Extended Bose–Hubbard model on the kagome lattice at fixed chemical potential: moment bootstrap

Each site of the infinite kagome lattice (corner-sharing triangles) holds any number of bosons, n = b†b. A site has 4 neighbours.
H = −Σ_⟨ij⟩ (b_i†b_j + h.c.) + Σ_⟨ij⟩ n_i n_j + 5 Σ n_i(n_i − 1) − 8 Σ n_i.
Bound e, the lowest energy per site over all particle numbers.

Bounds and proved ranges are rounded outwards (lower ends down, upper ends up). Gaps come from the rounded bounds.

For a first lower bound, dropping (b_i − b_j)†(b_i − b_j) ≥ 0 and n_i n_j ≥ 0 from every bond leaves 5n(n − 1) − 12n on each site. For n = 0, 1, 2, … this convex function starts 0, −12, −14, −6, 12, so e ≥ −14.

Trial states give the upper bounds −7.181 from a mean-field product with ⟨n⟩ = 1.09 and |⟨b⟩| = 0.89; −7.308 from a product of clusters of 3 sites.

The bootstrap works with the moments of a large periodic lattice's ground state, which stays a ground state when averaged over the space group, complex conjugation and the global phase. Let 1 be a neighbour of site 0, and average over the choices. Then
e = −8⟨n⟩ + 5⟨b†²b²⟩ − 4⟨b₀†b₁⟩ + 2⟨n₀n₁⟩.
Minimizing this under constraints that the ground state obeys gives a lower bound. For any operators O, the matrix ⟨O†O′⟩ is positive (positivity), and ⟨[H, O]⟩ = 0 (stationarity). As no O can lower the energy, the matrix G(O, O′) = ½⟨O†[H, O′] + O′†[H, O]⟩ is positive too (stability). For example,
G(b, b) = 8⟨n⟩ − 10⟨b†²b²⟩ + 4⟨b₀†b₁⟩ − 4⟨n₀n₁⟩
G(b†, b†) = −8 + 16⟨n⟩ + 10⟨b†²b²⟩ − 4⟨b₀†b₁⟩ + 4⟨n₀n₁⟩
G(n, n) = 4⟨b₀†b₁⟩
G(b², b²) = 6⟨b†²b²⟩ − 20⟨b†³b³⟩ + 8⟨b₀†²b₀b₁⟩ − 8⟨b₀†²b₁†b₀²b₁⟩
G(b†b², b†b²) = −2⟨b†²b²⟩ − 22⟨b†³b³⟩ − 10⟨b†⁴b⁴⟩ + 8⟨b₀†²b₀b₁⟩ − 4⟨b₀†²b₁†b₀²b₁⟩ + 4⟨b₀†³b₀²b₁⟩ − 4⟨b₀†³b₁†b₀³b₁⟩
G(b†², b†²) = −12 + 112⟨n⟩ + 114⟨b†²b²⟩ + 20⟨b†³b³⟩ − 16⟨b₀†b₁⟩ + 32⟨n₀n₁⟩ − 8⟨b₀†²b₀b₁⟩ + 8⟨b₀†²b₁†b₀²b₁⟩
G(b, b†b²) = −2⟨b†²b²⟩ − 10⟨b†³b³⟩ + 4⟨b₀†²b₀b₁⟩ − 4⟨b₀†²b₁†b₀²b₁⟩

The first rung is positivity for the operators 1, b₀², b₀³, and b, b† and n on site 0 and its 4 neighbours. Later rungs add stationarity and stability, which grow with the moments in use, and these groups of operators with their adjoints (not counting any that the first rung has):
hops (8 operators): b_i†b_j, n_j on bonds at site 0
far (44 operators): b within three steps
two-step (28 operators): b_i†b_k for two-step paths that contain site 0, other than the hops
cubics (42 operators): b_i, n_i b_i, n_i b_j, b_i†b_j² on the hops' bonds
pairs (17 operators): b_i², b_i b_j there
quartics (25 operators): b_i†²b_i², b_i†²b_i b_j, n_i n_j there
integers: ⟨O†(n₀ − m)(n₀ − m − 1)O′⟩ is positive, for m = 0…3 and O of degree 2 or less
Each dual certificate is checked in interval arithmetic. Its residual is controlled by a priori bounds ⟨b†ᵏbᵏ⟩ ≤ 2.2, 2.7, 2.3, 1.7, … for k = 1, 2, …, which follow from G(bᵏ, bᵏ) ≥ 0.

Each row keeps the earlier constraints. Where there was a choice, the first column shows the gap that each candidate would leave, and the best was taken. Gaps to −7.308 are relative to the size of the best trial state's hopping energy, which is 3.22.
gap if added | added | moments | largest matrix | e ≥ | gap | seconds (other candidates excluded)
– | first rung | 9 | 6 | −10.322 | 94% | 0.02
– | stationarity and stability | 26 | 6 | −10.322 | 94% | 0.03
hops 25%, far 94%, two-step 40%, cubics 29%, pairs 94%, quartics 84%, integers 84% | hops | 73 | 14 | −8.117 | 25% | 0.05
far 25%, two-step 20%, cubics 19%, pairs 20%, quartics 16%, integers 25% | quartics | 183 | 39 | −7.839 | 16% | 0.1
far 16%, two-step 13%, cubics 15%, pairs 16%, integers 16% | two-step | 331 | 67 | −7.733 | 13% | 0.2
far 13%, cubics 12%, pairs 13%, integers 13% | cubics | 608 | 67 | −7.685 | 12% | 1
far 9.9%, pairs 12%, integers 12% | far | 1353 | 67 | −7.627 | 9.9% | 5
pairs 9.9%, integers 9.8% | integers | 1363 | 67 | −7.624 | 9.8% | 9
– | pairs | 1365 | 67 | −7.623 | 9.8% | 6
The last rung has 91 stationarity equations. Its gap is 16% without stability, 13% without hops, 12% without cubics, 12% without far, 12% without quartics, 12% without two-step, 9.9% without integers and still 9.8% without stationarity or without pairs.

Some optimal moments of the first and last rungs follow. They are uncertified, and quantities at an optimum use their unrounded values. Extremizing a moment on the last rung, with the energy held below the best trial state's, proves a range for it. A dash marks a first-rung moment that isn't in e, or a range that wasn't calculated.
moment | first rung | last rung | proved range
⟨n⟩ | 1.21 | 1.11 | 0.97 to 1.22
⟨b†²b²⟩ | 0.26 | 0.46 | 0.21 to 0.65
⟨b₀†b₁⟩ | 1.21 | 0.84 | 0.56 to 0.96
⟨n₀n₁⟩ | 1.474 | 1.148 | –
⟨b†³b³⟩ | – | 0.061 | –
At the last optimum, G(b, b†b²)² ≤ G(b, b) G(b†b², b†b²) reads 0.679² ≤ 3.03 × 1.26. The bounds leave open whether the density is exactly 1. In all, −7.623 ≤ e ≤ −7.308. Fitted to the last rung's moments, the operator A ≈ b₀ + 1.41n₀b₀ − 0.49 Σ_j b_j + 0.051n₀ Σ_j b_j − 0.09 Σ_j n_j b_j has ⟨A†A⟩ = 0.0062 before rounding, against 1.1 for its first term alone, so its square is a nearly tight constraint.

With stationarity, stability, hops, quartics and two-step added, at other chemical potentials:
coefficient of Σ n | e ≥ | trial state's e | ⟨n⟩
−3 | −3.13 | −2.74 | 0.50 to 0.90
−11/2 | −5.23 | −4.79 | 0.69 to 1.07
−21/2 | −10.71 | −10.25 | 1.06 to 1.44
−13 | −14.16 | −13.66 | 1.25 to 1.62